Eleven spin-½ electrons on Haldane's sphere at 2l = 10 with gate-screened repulsion, total spin 1/2

N = 11 spin-½ electrons share the 11 orbitals of one Landau level on a sphere, a finite shell with l = 5. That is the value 2l = N − 1 of the ferromagnetic ν = 1 state. With n_m the number of pairs of angular momentum 2l − m (spin triplets for odd m, singlets otherwise), and Haldane's pseudopotentials V_m as coefficients,
H = 0.5733 n₀ + 0.1623 n₁ + 0.0862 n₂ + 0.0571 n₃ + 0.0426 n₄ + 0.0344 n₅ + 0.0293 n₆ + 0.0261 n₇ + 0.024 n₈ + 0.0228 n₉ + 0.0222 n₁₀.
These are the rounded values for 1/r − 1/√(r² + 4) (in units of e²/εℓ) in the n = 0 Landau level, with r the chord in magnetic lengths ℓ and radius √5. There is no neutralizing background. Bound the lowest energy E with total spin S = 1/2.

Bounds are rounded outwards (lower ones down, upper ones up), and the certificate's constant down. Gaps come from the printed numbers.

The 11 numbers n_m ≥ 0 sum to 55, of which S(S + 1)/2 + 3N(N − 2)/8 = 75/2 are triplets. Spread evenly over the pair states they give 6.951, the mean energy of all 104,544 states with S = S_z = 1/2. The best S = 1/2 vector in 10,762 occupation states (3 s) gives E ≤ 5.023. Gaps to the upper bound are given as shares of the 1.928 gained below that mean.

Minimizing ⟨H⟩ over mean n_m, under conditions that every state obeys, bounds E from below. The rank-k density multipole has the square G_k = 11 + 2 Σ R_k(m) n_m ≥ 0, where the 6j symbol in R_k(m) = 11(−1)^m{5 5 10−m; 5 5 k} makes it a polynomial in x = (10 − m)(11 − m)/60 − 1: R₁ = x, R₂ = (60 x² + x − 20)/39. The spin density gives G′_k = 33 + 2 (Σ_triplet − 3 Σ_singlet) R_k n_m ≥ 0.
With G₁ alone, the minimum 3.082 has n₂ = 4.5, n₃ = 37.5 and n₄ = 13, where R₁ ≈ 0.200, −0.067, −0.300 and G₁ = 0.
With G₁ and G₂ alone, the minimum 4.133 has n₁ ≈ 8.74, n₂ = 17.5, n₃ = 545/34 and n₉ = 140/11, where R₂ ≈ −0.115, −0.446, −0.508, 0.900 and G₁ = G₂ = 0.
With G₁, …, G₃ alone, the minimum 4.474 has n₁ ≈ 14.91, n₂ ≈ 14.82, n₅ = 643/49, n₆ ≈ 2.68 and n₇ ≈ 9.47, where R₃ ≈ −0.462, −0.338, 0.462, 0.295, −0.047 and G₁ = G₂ = G₃ = 0.
With G₁, …, G₄ alone, the minimum 4.543 has n₁ ≈ 17.34, n₂ ≈ 8.44, n₃ ≈ 1.07, n₄ ≈ 4.02, n₅ ≈ 19.08 and n₁₀ ≈ 5.04, where R₄ ≈ −0.462, 0.154, 0.410, 0.154, −0.256, 1.000 and G₁ = G₂ = G₃ = G₄ = 0.
Each row gives the bound, and the multipole that its minimum violates most (relative to its constant term), both from unrounded n_m.
conditions | E ≥ | gap | worst multipole | time
G_k, k ≤ 1 | 3.082 | 101% | G₂ = −41 | <1 ms
G_k, k ≤ 2 | 4.133 | 46% | G₃ = −27 | 1 ms
G_k, k ≤ 3 | 4.474 | 28% | G₄ = −13 | 1 ms
G_k, k ≤ 4 | 4.543 | 25% | G₅ = −13 | 2 ms
G_k, k ≤ 5 | 4.565 | 24% | G₆ = −5.9 | 2 ms
G_k, k ≤ 6 | 4.568 | 24% | G₇ = −4.0 | 3 ms
G_k, k ≤ 8 | 4.569 | 24% | G′₂ = −12 | 4 ms
all G_k, G′_k | 4.570 | 23% | all ≥ 0 | 7 ms
Onsager's choice, subtracting the potential's own multipole expansion, gives 4.565 (gap 24%).

A rounded certificate for the full linear program subtracts
0.1356 G₁ + 0.1142 G₂ + 0.0701 G₃ + 0.0337 G₄ + 0.0127 G₅ + 0.0037 G₆ + 0.0008 G₇ − 0.0001 (triplets − 75/2)
from H, leaving the constant −4.08255 and pair energies ≥ 0.15719. So E ≥ 55·0.15719 − 4.08255 ≥ 4.562. The best trial state's excess of 0.461 over that sits, by unrounded values, in G₁ (29%), G₃ (22%), G₄ (17%), G₂ (15%), G₅ (10%) and G₆ (4%), with the other 3% in smaller terms. The unrounded certificate, which isn't printed, proves the stronger 4.570.

For cubic O, O†O + OO† has no three-body part, so it constrains the n_m too. Its positivity for O = a†a†a† (T1: 25 blocks up to 4×4, 60 ms) gives 4.820 (gap 11%). Adding O = a†a†a (T2: 31 blocks up to 11×11, 0.1 s) gives 4.830 (gap 10%). In all, 4.830 ≤ E ≤ 5.023, with the lower bound from the run with T2, whose own certificate isn't printed.

The mean n_m for m ≤ 9 at each optimum, and the structure factor from all the unrounded n_m (uncertified):
m | x | spread evenly | linear program | + T1, T2 | best trial
0 | 0.83 | 5.57 | 0.01 | 0.82 | 1.26
1 | 0.50 | 12.95 | 18.92 | 16.78 | 16.09
2 | 0.20 | 4.51 | 0.49 | 3.30 | 4.22
3 | −0.07 | 10.23 | 13.24 | 10.85 | 10.28
4 | −0.30 | 3.45 | 4.20 | 4.49 | 4.82
5 | −0.50 | 7.50 | 3.99 | 6.17 | 6.32
6 | −0.67 | 2.39 | 8.31 | 4.77 | 4.11
7 | −0.80 | 4.77 | 0 | 2.74 | 3.47
8 | −0.90 | 1.33 | 4.13 | 3.44 | 2.56
9 | −0.97 | 2.05 | 1.35 | 0.96 | 1.34
G_k/11 for k = 1, …, 10, linear program: 0, 0, 0, 0, 0, 0, 0, 0.45, 1.63, 1.49.
+ T1, T2: 0.00, 0.08, 0.07, 0.15, 0.24, 0.33, 0.47, 0.60, 0.91, 1.25.
Best trial: 0.09, 0.05, 0.13, 0.22, 0.32, 0.43, 0.56, 0.69, 0.84, 1.01.

The same conditions, spin by spin:
S | E ≥ | E ≤
1/2 | 4.830 | 5.023
3/2 | 4.808 | 4.943
5/2 | 4.770 | 4.859
7/2 | 4.718 | 4.768
9/2 | 4.651 | 4.672
11/2 | 4.569 | 4.570
So the ground state has S = 11/2.